One electron on the bare nuclei of C₄H₈O₂ (SMILES COC1COC1)

The 14 nuclei of C₄H₈O₂ are fixed by this idealized Z-matrix, in bohr and degrees:
C1
O2 C1 2.7
C3 O2 2.75 C1 115.5
C4 C3 2.9 O2 118 C1 77
O5 C4 2.75 C3 91.5 O2 129
C6 O5 2.75 C4 90 C3 −13
H7 C1 2.05 O2 110 C3 −61
H8 C1 2.05 O2 108.5 C3 180
H9 C1 2.05 O2 110 C3 60
H10 C3 2.05 O2 111 C1 −55
H11 C4 2.05 C3 115 O2 −116
H12 C4 2.05 C3 116 O2 14
H13 C6 2.05 C3 115 O2 115
H14 C6 2.05 C3 116 O2 −16
One nonrelativistic electron in ℝ³ has H = −½Δ − Σ Zᵢ/rᵢ in atomic units. We enclose the deepest levels of this ion, C₄H₈O₂⁴⁷⁺.

Bounds are rounded outwards (lower ones down, upper ones up). Percentages come from the printed numbers.

Near a nucleus Z, the other 13 attract by Φ + U₁ + U₂ + …, where the multipole Uₗ has the angular mean square (Mₗrˡ)²/(2l+1), so M₁ is the field. Its 1s level should be near e = −Z²/2 − Φ. Distances are shown rounded, but all sums use them unrounded.
C1: Φ = 8/2.7 + 6/4.61 + 6/6.12 + 8/8.29 + 6/7.23 + 3×1/2.05 + 1/5.08 + 1/6.87 + 1/6.18 + 1/8.54 + 1/7.74 ≈ 9.253, so e ≈ −27.253. The fields, 1.1 from O2, 0.28 from C3, 0.24 from H7, 0.24 from H8 and 9 more, combine to M₁ = 1.54; M₂ = 0.365 and M₃ = 0.250.
O2: Φ = 6/2.7 + 6/2.75 + 6/4.84 + 8/6.33 + 6/4.80 + 2×1/3.91 + 1/3.87 + 1/3.98 + 1/6.24 + 1/5.15 + 1/6.18 + 1/5.09 ≈ 9.892, so e ≈ −41.892. The fields, 0.82 from C1, 0.79 from C3, 0.26 from C6, 0.26 from C4 and 9 more, combine to M₁ = 1.35; M₂ = 0.482 and M₃ = 0.195.
C3: Φ = 6/4.61 + 8/2.75 + 6/2.9 + 8/4.05 + 6/2.90 + 1/5.12 + 1/6.34 + 1/5.11 + 1/2.05 + 2×1/4.20 + 2×1/4.22 ≈ 12.310, so e ≈ −30.310. The fields, 1.1 from O2, 0.71 from C4, 0.71 from C6, 0.49 from O5 and 9 more, combine to M₁ = 0.967; M₂ = 0.450 and M₃ = 0.277.
C4: Φ = 6/6.12 + 8/4.84 + 6/2.9 + 8/2.75 + 6/3.89 + 1/5.61 + 1/7.89 + 1/6.92 + 1/4.14 + 2×1/2.05 + 1/5.50 + 1/5.13 ≈ 11.196, so e ≈ −29.196. The fields, 1.1 from O5, 0.71 from C3, 0.40 from C6, 0.34 from O2 and 9 more, combine to M₁ = 1.61; M₂ = 0.312 and M₃ = 0.249.
O5: Φ = 6/8.29 + 8/6.33 + 6/4.05 + 2×6/2.75 + 1/8.15 + 1/9.93 + 1/9.01 + 1/5.20 + 3×1/3.99 + 1/3.98 ≈ 9.364, so e ≈ −41.364. The fields, 0.79 from C4, 0.79 from C6, 0.37 from C3, 0.20 from O2 and 9 more, combine to M₁ = 1.95; M₂ = 0.381 and M₃ = 0.149.
C6: Φ = 6/7.23 + 8/4.80 + 6/2.90 + 6/3.89 + 8/2.75 + 1/7.78 + 1/8.67 + 1/7.87 + 1/4.15 + 1/5.51 + 1/5.13 + 2×1/2.05 ≈ 10.981, so e ≈ −28.981. The fields, 1.1 from O5, 0.71 from C3, 0.40 from C4, 0.35 from O2 and 9 more, combine to M₁ = 1.69; M₂ = 0.306 and M₃ = 0.251.

Cutting space into disjoint balls and their exterior, with Neumann conditions, lowers every level. For a nucleus alone in a ball of radius d, the slopes of hydrogen's regular s and p solutions at Zd give floors, in units of Z²: O (d = 0.7) has its first two levels above −0.503×64 and −0.181×64; C (d = 0.9) has its first two levels above −0.504×36 and −0.183×36; H (d = 0.6) has no level under −2.557. In O2's ball the others attract by at most Σ Z/(distance − 0.7) ≈ 6/2 + 6/2.05 + 6/4.14 + 8/5.63 + 6/4.10 + 2×1/3.21 + 1/3.17 + 1/3.28 + 1/5.54 + 1/4.45 + 1/5.48 + 1/4.39, which rounds up to 12.4. The exterior's potential is harmonic, so it is lowest on some ball's surface. For each ball, here are that attraction, the floors under its first two levels, and the floor under the potential on its surface.
ball | others | first | second | surface
C1 | 12.8 | −31.0 | −19.4 | −19.5
O2 | 12.4 | −44.6 | −24.0 | −23.9
C3 | 17.3 | −35.5 | −23.9 | −24.0
C4 | 15.6 | −33.8 | −22.2 | −22.3
O5 | 11.7 | −43.9 | −23.3 | −23.2
C6 | 15.3 | −33.5 | −21.9 | −22.0
H10 (the worst H) | 14.5 | −17.1 | – | −16.2
So at most 6 levels lie under ρ = −24, set by O2's second level, and the ground energy is at least −44.6, against −1152 for the united atom.

With that count, Temple's lower bound lies about σ²/(−24 − e) under the energy of a trial function with variance σ². A plain 1s has σ² ≈ M₁²/Z² + 9M₂²/2Z⁴ + 45M₃²/Z⁶. The factor 1 + Σ Uₗ(1/(lZ²) + r/((l+1)Z)), over l ≤ L, cancels those multipoles and gains about 9M₁²/4Z⁴ + 15M₂²/2Z⁶ + 525M₃²/8Z⁸.
C1: σ² ≈ 1.54²/36 + 0.365²/288 + 0.250²/1037 ≈ 0.066, and with every remainder bounded it is at most 0.067, costing 0.067/3.25 = 0.021. Polarizing gains 0.0041 + 2.1×10⁻⁵ + 2.4×10⁻⁶, and leaves σ² ≤ 0.0011, 0.00027, 0.00019 for L = 1, 2, 3.
O2: σ² ≈ 1.35²/64 + 0.482²/910 + 0.195²/5825 ≈ 0.029, and with every remainder bounded it is at most 0.029, costing 0.029/17.9 = 0.0016. Polarizing gains 0.0010 + 6.6×10⁻⁶ + 1.5×10⁻⁷, and leaves σ² ≤ 0.00028, 1.6×10⁻⁵, 7.9×10⁻⁶ for L = 1, 2, 3.
C3: σ² ≈ 0.967²/36 + 0.450²/288 + 0.277²/1037 ≈ 0.027, and with every remainder bounded it is at most 0.027, costing 0.027/6.31 = 0.0043. Polarizing gains 0.0016 + 3.3×10⁻⁵ + 3.0×10⁻⁶, and leaves σ² ≤ 0.00080, 0.00013, 3.2×10⁻⁵ for L = 1, 2, 3.
C4: σ² ≈ 1.61²/36 + 0.312²/288 + 0.249²/1037 ≈ 0.072, and with every remainder bounded it is at most 0.073, costing 0.073/5.20 = 0.014. Polarizing gains 0.0045 + 1.6×10⁻⁵ + 2.4×10⁻⁶, and leaves σ² ≤ 0.00081, 0.00026, 0.00019 for L = 1, 2, 3.
O5: σ² ≈ 1.95²/64 + 0.381²/910 + 0.149²/5825 ≈ 0.060, and with every remainder bounded it is at most 0.060, costing 0.060/17.4 = 0.0034. Polarizing gains 0.0021 + 4.2×10⁻⁶ + 8.7×10⁻⁸, and leaves σ² ≤ 0.00027, 3.7×10⁻⁵, 3.3×10⁻⁵ for L = 1, 2, 3.
C6: σ² ≈ 1.69²/36 + 0.306²/288 + 0.251²/1037 ≈ 0.080, and with every remainder bounded it is at most 0.081, costing 0.081/4.98 = 0.016. Polarizing gains 0.0050 + 1.5×10⁻⁵ + 2.5×10⁻⁶, and leaves σ² ≤ 0.00087, 0.00030, 0.00022 for L = 1, 2, 3.

Lehmann's method treats the 6 functions together: if (H−λ)(H−ρ) is negative on the span of m of them, m levels lie between λ and ρ. Terms between sites are bounded by Cauchy–Schwarz. This and Ritz's upper bounds take 0.9 s of interval arithmetic. The table has each level's enclosure without polarization, its widths before rounding as L grows, and the best enclosure.
level | near | L=0 | widths at L=1, 2, 3 | best | width/Φ
1 | O2 | [−41.8938, −41.8921] | 2×10⁻⁵, 8×10⁻⁷, 4×10⁻⁷ | [−41.8931466, −41.8931461] | 5×10⁻⁶%
2 | O5 | [−41.3677, −41.3641] | 1×10⁻⁵, 2×10⁻⁶, 2×10⁻⁶ | [−41.366297, −41.366295] | 2×10⁻⁵%
3 | C3 | [−30.3146, −30.3102] | 0.0001, 2×10⁻⁵, 5×10⁻⁶ | [−30.311929, −30.311923] | 5×10⁻⁵%
4 | C4 | [−29.210, −29.195] | 0.0002, 5×10⁻⁵, 3×10⁻⁵ | [−29.20017, −29.20013] | 0.0004%
5 | C6 | [−28.998, −28.981] | 0.0002, 5×10⁻⁵, 4×10⁻⁵ | [−28.98626, −28.98621] | 0.0005%
6 | C1 | [−27.275, −27.253] | 0.0003, 8×10⁻⁵, 5×10⁻⁵ | [−27.25755, −27.25749] | 0.0006%

The O levels spread over at least 0.526, from O2 up to O5. The C levels spread over at least 3.05, from C3 up to C1. To more digits C6's e is in [−28.9812258, −28.9812257], so level 5 lies between 0.00498 and 0.00504 below it. The balls' −44.6 was 6.5% too low.